Which solvable potential comes closest to the soft-core Coulomb potential?

In the continuum in three dimensions, H = −½∇² + V(r) in atomic units, with V(r) = −1/√(r² + 4). With n radial nodes, bound the levels (n = 0, ℓ = 1), (n = 1, ℓ = 0), (n = 0, ℓ = 2) and (n = 2, ℓ = 0) by pointwise comparison with solvable potentials. Errors, in brackets, are relative to the binding energy.

Bounds are rounded outwards (lower ones down, upper ones up). Errors and the gap come from the printed numbers.

Let U be V plus the centrifugal term. If U − W ≥ c everywhere, min–max puts each level above c plus W's level, and U − W ≤ c puts it below. Each c is proved in interval arithmetic, for rounded parameters. Only some of the forms tried are listed. On each side the last is the best, leaving aside any that barely improves on a simpler one. Errors are measured from the middle of the node count's interval.

For n = 0, ℓ = 1, U = −1/√(r² + 4) + 1/r², and a validated node count gives −0.097509 < E < −0.097508.
- The Coulomb form, W = ½[s(s − 1)/r² − b/r], has the level ½[−b²/(2n + 2s)²]. With s = 2 and b = 1.6: W = 1/r² − 0.8/r and U − W ≥ −0.0257, tightest at r ≈ 5.0. Adding ½[−(1.6/4)²] ≈ −0.08000 gives E ≥ −0.1057 (8.4%).
- The Pöschl–Teller form, W = ½[α²s(s − 1)/sinh²(αr) − α²b(b + 1) sech²(αr)], has the level ½[−α²(b − s − 2n)²] if b > s + 2n. With α = 0.19, s = 1.64 and b = 2.82: W = 0.01894528/sinh²(0.19r) − 0.19444182 sech²(0.19r) and U − W ≥ −0.07585, tightest at r ≈ 2.9 and 7.7. Adding ½[−(0.19·1.18)²] ≈ −0.02513 gives E ≥ −0.1010 (3.6%).
- From below, the search found no gain from moving s away from 2 in the Coulomb form.
- The oscillator form, W = ½[s(s − 1)/r² + b²r²], has the level ½[b(4n + 2s + 1)]. With s = 2 and b = 0.0501: W = 1/r² + 0.001255005r² and U − W ≤ −0.19883, tightest at r ≈ 7.1. Adding ½[0.0501·5] ≈ 0.12525 gives E ≤ −0.0735 (25%).
- Pöschl–Teller, with α = 0.13, s = 2 and b = 5.14: W = 0.0169/sinh²(0.13r) − 0.26667862 sech²(0.13r) and U − W ≤ 0.00048, tightest at r ≈ 5.6 and ∞. Adding ½[−(0.13·3.14)²] ≈ −0.08331 gives E ≤ −0.0828 (15%).
- Kratzer, with s = 2.47 and b = 2.24: W = 1.81545/r² − 1.12/r and U − W ≤ 0.006006, tightest at r ≈ 7.4. Adding ½[−(2.24/4.94)²] ≈ −0.102805 gives E ≤ −0.09679 (0.74%).
- From above, the search found no gain from moving s away from 2 in the oscillator form.
The gap is 4.3%. This is how far the two best curves lie from U:
r | 2.2 | 3.8 | 6.1 | 9.2 | 13
probability inside r | 2% | 15% | 49% | 85% | 98%
Pöschl–Teller, below | 0.00786 | 0.00174 | 0.00124 | 0.00122 | 0.01067
Kratzer, above | 0.00173 | 0.00061 | 0.00009 | 0.00012 | 0.00071

For n = 1, ℓ = 0, U = −1/√(r² + 4), and a validated node count gives −0.07633 < E < −0.07632.
- Coulomb, with s = 1 and b = 1.6: W = −0.8/r and U − W ≥ −0.0257, tightest at r ≈ 5.0. Adding ½[−(1.6/4)²] ≈ −0.08000 gives E ≥ −0.1057 (38%).
- Pöschl–Teller, with α = 0.2, s = 0.85 and b = 3.59: W = −0.00255/sinh²(0.2r) − 0.329562 sech²(0.2r) and U − W ≥ −0.07463, tightest at r ≈ 1.3 and 9.8. Adding ½[−(0.2·0.74)²] ≈ −0.01095 gives E ≥ −0.0856 (12%).
- Oscillator, with s = 1 and b = 0.0219: W = 0.000239805r² and U − W ≤ −0.11645, tightest at r ≈ 13. Adding ½[0.0219·7] ≈ 0.07665 gives E ≤ −0.0398 (48%).
- Pöschl–Teller, with α = 0.082, s = 1 and b = 6.82: W = −0.1793035288 sech²(0.082r) and U − W ≤ 0.00017, tightest at r ≈ 9.2 and ∞. Adding ½[−(0.082·3.82)²] ≈ −0.04906 gives E ≤ −0.0488 (36%).
- Kratzer, with s = 1.8 and b = 2.14: W = 0.72/r² − 1.07/r and U − W ≤ 0.00206, tightest at r ≈ 2.0 and 15. Adding ½[−(2.14/5.6)²] ≈ −0.07302 gives E ≤ −0.0709 (7.1%).

For n = 0, ℓ = 2, U = −1/√(r² + 4) + 3/r², and a validated node count gives −0.051883 < E < −0.051882.
- Pöschl–Teller, with α = 0.1, s = 2.12 and b = 3.81: W = 0.011872/sinh²(0.1r) − 0.0916305 sech²(0.1r) and U − W ≥ −0.03888, tightest at r ≈ 6.1 and 14. Adding ½[−(0.1·1.69)²] ≈ −0.01428 gives E ≥ −0.0532 (2.5%).
- Coulomb, with s = 3 and b = 1.88: W = 3/r² − 0.94/r and U − W ≥ −0.00407, tightest at r ≈ 9.7. Adding ½[−(1.88/6)²] ≈ −0.04909 gives E ≥ −0.0532 (2.5%).
- Oscillator, with s = 3 and b = 0.0216: W = 3/r² + 0.00023328r² and U − W ≤ −0.1154, tightest at r ≈ 13. Adding ½[0.0216·7] ≈ 0.07560 gives E ≤ −0.0398 (23%).
- Pöschl–Teller, with α = 0.072, s = 3 and b = 7.13: W = 0.015552/sinh²(0.072r) − 0.1502502048 sech²(0.072r) and U − W ≤ 0.00008, tightest at r ≈ 11 and ∞. Adding ½[−(0.072·4.13)²] ≈ −0.04421 gives E ≤ −0.0441 (15%).
- Kratzer, with s = 3.29 and b = 2.19: W = 3.76705/r² − 1.095/r and U − W ≤ 0.003774, tightest at r ≈ 10. Adding ½[−(2.19/6.58)²] ≈ −0.055387 gives E ≤ −0.05161 (0.53%).

For n = 2, ℓ = 0, U = −1/√(r² + 4), and a validated node count gives −0.03985 < E < −0.03984.
- Coulomb, with s = 1 and b = 1.88: W = −0.94/r and U − W ≥ −0.00407, tightest at r ≈ 9.7. Adding ½[−(1.88/6)²] ≈ −0.04909 gives E ≥ −0.0532 (34%).
- Pöschl–Teller, with α = 0.14, s = 0.8 and b = 5.38: W = −0.001568/sinh²(0.14r) − 0.33637912 sech²(0.14r) and U − W ≥ −0.04711, tightest at r ≈ 1.3 and 16. Adding ½[−(0.14·0.58)²] ≈ −0.00330 gives E ≥ −0.0505 (27%).
- Oscillator, with s = 1 and b = 0.00605: W = 0.00001830125r² and U − W ≤ −0.04973, tightest at r ≈ 30. Adding ½[0.00605·11] ≈ 0.03328 gives E ≤ −0.0164 (59%).
- Pöschl–Teller, with α = 0.035, s = 1 and b = 10.8: W = −0.078057 sech²(0.035r) and U − W ≤ 0.00013, tightest at r ≈ 22 and ∞. Adding ½[−(0.035·5.8)²] ≈ −0.02060 gives E ≤ −0.0204 (49%).
- Kratzer, with s = 1.78 and b = 2.11: W = 0.6942/r² − 1.055/r and U − W ≤ 0.00127, tightest at r ≈ 20. Adding ½[−(2.11/7.56)²] ≈ −0.03895 gives E ≤ −0.0376 (5.6%).

By these comparisons, the step from (n = 0, ℓ = 1) up to (n = 1, ℓ = 0) is between 0.011 and 0.031, which proves their order.